Anticommutation bounds for the Kitaev model in a field on a 16-site fragment of the honeycomb lattice

With Pauli matrices X, Y, Z on 16 sites, H is the sum of
3XᵢXⱼ on i–j = 1–2, 4–6, 7–9, 8–10, 12–15, 14–16
YᵢYⱼ on i–j = 3–4, 5–7, 8–9, 10–12, 11–13, 14–15
ZᵢZⱼ on i–j = 2–3, 4–5, 6–8, 9–11, 12–13
−Zᵢ on every site
Bound its lowest eigenvalue E₀.

Bounds, including those on the stars' eigenvalues, are rounded outwards (lower ones down, upper ones up). Percentages come from the printed bounds.

The 33 terms alone give E₀ ≥ −6×3 − 27×1 = −45. If strings P anticommute in pairs, (Σ cP)² = Σ c². Split H into such groups, and add up their minima:
  3X₁X₂ − Z₁ ≥ −√10
  3X₄X₆ + Y₃Y₄ − Z₄ ≥ −√11
  3X₇X₉ + Y₅Y₇ − Z₇ ≥ −√11
  3X₈X₁₀ + Y₈Y₉ − Z₈ ≥ −√11
  3X₁₂X₁₅ + Y₁₀Y₁₂ + Z₁₂Z₁₃ ≥ −√11
  3X₁₄X₁₆ + Y₁₄Y₁₅ − Z₁₄ ≥ −√11
  Y₁₁Y₁₃ − Z₁₁ ≥ −√2
  the 14 terms left, one by one, ≥ −14
So E₀ ≥ −√10 − 5×√11 − √2 − 14×1 ≥ −35.160.

Halving some terms between two groups does better:
  1.5X₁X₂ + Z₂Z₃ ≥ −√3.25
  1.5X₁X₂ − Z₁ ≥ −√3.25
  1.5X₄X₆ + 0.5Y₃Y₄ + Z₄Z₅ ≥ −√3.5
  1.5X₄X₆ + 0.5Y₃Y₄ − Z₄ ≥ −√3.5
  1.5X₇X₉ + 0.5Y₅Y₇ − Z₇ ≥ −√3.5
  1.5X₇X₉ + 0.5Y₈Y₉ + Z₉Z₁₁ ≥ −√3.5
  1.5X₈X₁₀ + 0.5Y₈Y₉ − Z₈ ≥ −√3.5
  1.5X₈X₁₀ + 0.5Y₁₀Y₁₂ − Z₁₀ ≥ −√3.5
  1.5X₁₂X₁₅ + 0.5Y₁₀Y₁₂ − Z₁₂ ≥ −√3.5
  1.5X₁₂X₁₅ + 0.5Y₁₄Y₁₅ − Z₁₅ ≥ −√3.5
  1.5X₁₄X₁₆ + 0.5Y₁₄Y₁₅ − Z₁₄ ≥ −√3.5
  1.5X₁₄X₁₆ − Z₁₆ ≥ −√3.25
  0.5Y₅Y₇ − Z₅ ≥ −√1.25
  0.5Y₁₁Y₁₃ + Z₁₂Z₁₃ ≥ −√1.25
  0.5Y₁₁Y₁₃ − Z₁₃ ≥ −√1.25
  the 6 terms left, one by one, ≥ −6
So E₀ ≥ −3×√3.25 − 9×√3.5 − 3×√1.25 − 6×1 ≥ −31.600.

Or split H into stars, each with the field on a site and half of each of its bonds. Their lowest eigenvalues are at least −1.803 for {1,16}, −2.122 for {2,6}, −1.582 for {3,5,11,13}, −2.18 for {4,8,9,12} and −1.871 for {7,10,14,15}, so E₀ ≥ −30.382.

From above, take a stabilizer state with Z₃ = Z₅ = Z₁₁ = Z₁₃ = +1 and X₁X₂ = X₄X₆ = X₇X₉ = X₈X₁₀ = X₁₂X₁₅ = X₁₄X₁₆ = −1. The other 23 terms average 0, as each anticommutes with one of these (Y₃Y₄ with Z₃, Y₅Y₇ with Z₅, Y₈Y₉ with X₇X₉, Y₁₀Y₁₂ with X₈X₁₀, Y₁₁Y₁₃ with Z₁₁, Y₁₄Y₁₅ with X₁₂X₁₅, Z₂Z₃ with X₁X₂, Z₄Z₅ with X₄X₆, …). So E₀ ≤ −6×3 − 4×1 = −22.

A Lanczos vector on 65,536 states certifies E₀ ≤ −24.77699. Relative to that upper bound, the groups are 28% off, the stars 23% and the stabilizer state 11%. A moment bound minimizes ⟨H⟩ requiring only ⟨O†O⟩ ≥ 0, for O in the span of 1 and:
  the 48 single Paulis (218 moments after symmetry): E₀ ≥ −30.806, 24% off
  the 33 terms, knowing only which anticommute (Lovász): E₀ ≥ −29.734, 20% off
  the terms, with their true products (500 moments, 0.1 s): E₀ ≥ −25.513, 3.0% off
  + all strings on a site or bond (2222 moments, 4 s): E₀ ≥ −24.920, 0.58% off
  + products of touching terms (2775 moments, 7 s): E₀ ≥ −24.809, 0.13% off

Uncertified means of each type of term:
term | Lovász | last relaxation | a ground state
XX | −0.712 | −0.872 | −0.875
YY | −0.295 | −0.321 | −0.310
ZZ | −0.697 | 0.131 | 0.158
Z | 0.729 | 0.490 | 0.498